(A + E)⊗e pseudo-Jahn–Teller model with anharmonicity: sixth level of a sector

A level |s⟩ (σz = −1) and two degenerate levels |i⟩ (σz = +1) are mixed by two degenerate vibrations aᵢ. Their number of quanta, N = Σaᵢ†aᵢ, has no cut-off, and in units of one quantum
H = N + 0.5σz + 0.02N(N − 1) + 0.4Σᵢ(|s⟩⟨i| + |i⟩⟨s|)(aᵢ + aᵢ†).
Enclose the sixth-lowest eigenvalue E among the states that H connects to |s⟩ with no quanta.

Bounds are rounded outwards (lower ones down, upper ones up). Gaps come from the printed numbers.

Rotations and reflections leave one state for each N: (Σaᵢ†²)ʲ on the starting state for N = 2j, and Σaᵢ†|i⟩⟨s| on that for N = 2j+1. Raising an |s⟩ state gives Σaᵢaᵢ† = N + 2 as the squared norm, and lowering it gives N. In this chain d(n) = ⟨n|H|n⟩ and β(n) = ⟨n−1|H|n⟩², counting sites from 0.
d(2j) = 2j − 0.5 + 0.02(2j)(2j−1) = 0.08j² + 1.96j − 0.5, β(2j) = 0.16(2j).
d(2j+1) = (2j+1) + 0.5 + 0.02(2j+1)(2j) = 0.08j² + 2.04j + 1.5, β(2j+1) = 0.16(2j+2).
Thus d = −0.5, 1.5, 1.54, 3.62, 3.74, 5.9, 6.1, 8.34, … and β = 0, 0.32, 0.32, 0.64, 0.64, 0.96, 0.96, 1.28, ….

For any weight q > 0, a link can lower the energy by at most qψ(n)² + (β/q)ψ(n−1)², by a completed square. So H ≥ diag R, with R(n) = d(n) − q(n) − β(n+1)/q(n+1) and q(0) = 0. For the tail, q(2j) = 0.32(2j) and q(2j+1) = 0.32(2j+2) give
R(2j) = 0.08j² + 1.96j − 0.5 − 0.32(2j) − 0.5 = 0.08j² + 1.32j − 1,
R(2j+1) = 0.08j² + 2.04j + 1.5 − 0.32(2j+2) − 0.5 = 0.08j² + 1.4j + 0.36.
Beyond site 9, R(n) ≥ R(10) = 7.6 ≥ x = 5.123, so there the pivots of H − x, eliminated inwards by p(n) = d(n) − x − β(n+1)/p(n+1), are at least q(n). From q(10) = 3.2, rounding down:
p(9): 5.817 − 1.6/3.2 → 5.317
p(8): 3.497 − 1.6/5.317 → 3.196
p(7): 3.217 − 1.28/3.196 → 2.816
p(6): 0.977 − 1.28/2.816 → 0.522
p(5): 0.777 − 0.96/0.522 → −1.063
p(4): −1.383 + 0.96/1.063 → −0.48
p(3): −1.503 + 0.64/0.48 → −0.17
p(2): −3.583 + 0.64/0.17 → 0.181
p(1): −3.623 − 0.32/0.181 → −5.391
p(0): −5.623 + 0.32/5.391 → −5.564
With five negative pivots, Sylvester's law of inertia allows at most five levels below x, so E ≥ 5.123.

Cutting the chain after site 9 can only raise each level (Ritz). At x = 5.125, rounding up:
p(9): 5.815 → 5.815
p(8): 3.495 − 1.6/5.815 → 3.22
p(7): 3.215 − 1.28/3.22 → 2.818
p(6): 0.975 − 1.28/2.818 → 0.521
p(5): 0.775 − 0.96/0.521 → −1.067
p(4): −1.385 + 0.96/1.067 → −0.485
p(3): −1.505 + 0.64/0.485 → −0.185
p(2): −3.585 + 0.64/0.185 → −0.125
p(1): −3.625 + 0.32/0.125 → −1.065
p(0): −5.625 + 0.32/1.065 → −5.324
Six are negative, so E < 5.125.

Likewise, with more digits and enough sites to converge, for levels 1 to 7:
level | uncoupled | lower | upper
1 | −0.5 | −0.6598 | −0.6597
2 | 1.5 | 0.8972 | 0.8973
3 | 1.54 | 1.9673 | 1.9674
4 | 3.62 | 2.8923 | 2.8924
5 | 3.74 | 4.2814 | 4.2815
6 | 5.9 | 5.1244 | 5.1245
7 | 6.1 | 6.6911 | 6.6912
Levels 5 and 6 stay at least 0.842 apart.

Levels 5 to 7 have the mean spacing D ≈ 1.20. Each row is a separate certificate, whose pivots keep more digits than the worked ones.
last site kept | lower (pivots) | upper (chain cut there) | gap/D | time
5 | 3.68 (tail) | 6.32 | 2.2 | 4 ms
6 | 5.09 | 5.37 | 0.23 | 6 ms
7 | 5.115 | 5.155 | 0.033 | 4 ms
9 | 5.12428 | 5.12456 | 2.3e-4 | 5 ms
10 | 5.124409 | 5.124422 | 1.1e-5 | 5 ms
12 | 5.1244160380 | 5.1244160465 | 7.1e-9 | 4 ms
(tail): set by the least R further out.

The uncertified eigenvector's largest weights are 52% on site 6, 17% on site 4 and 15% on site 5, with ⟨N⟩ ≈ 5.41 and ⟨σz⟩ ≈ −0.411.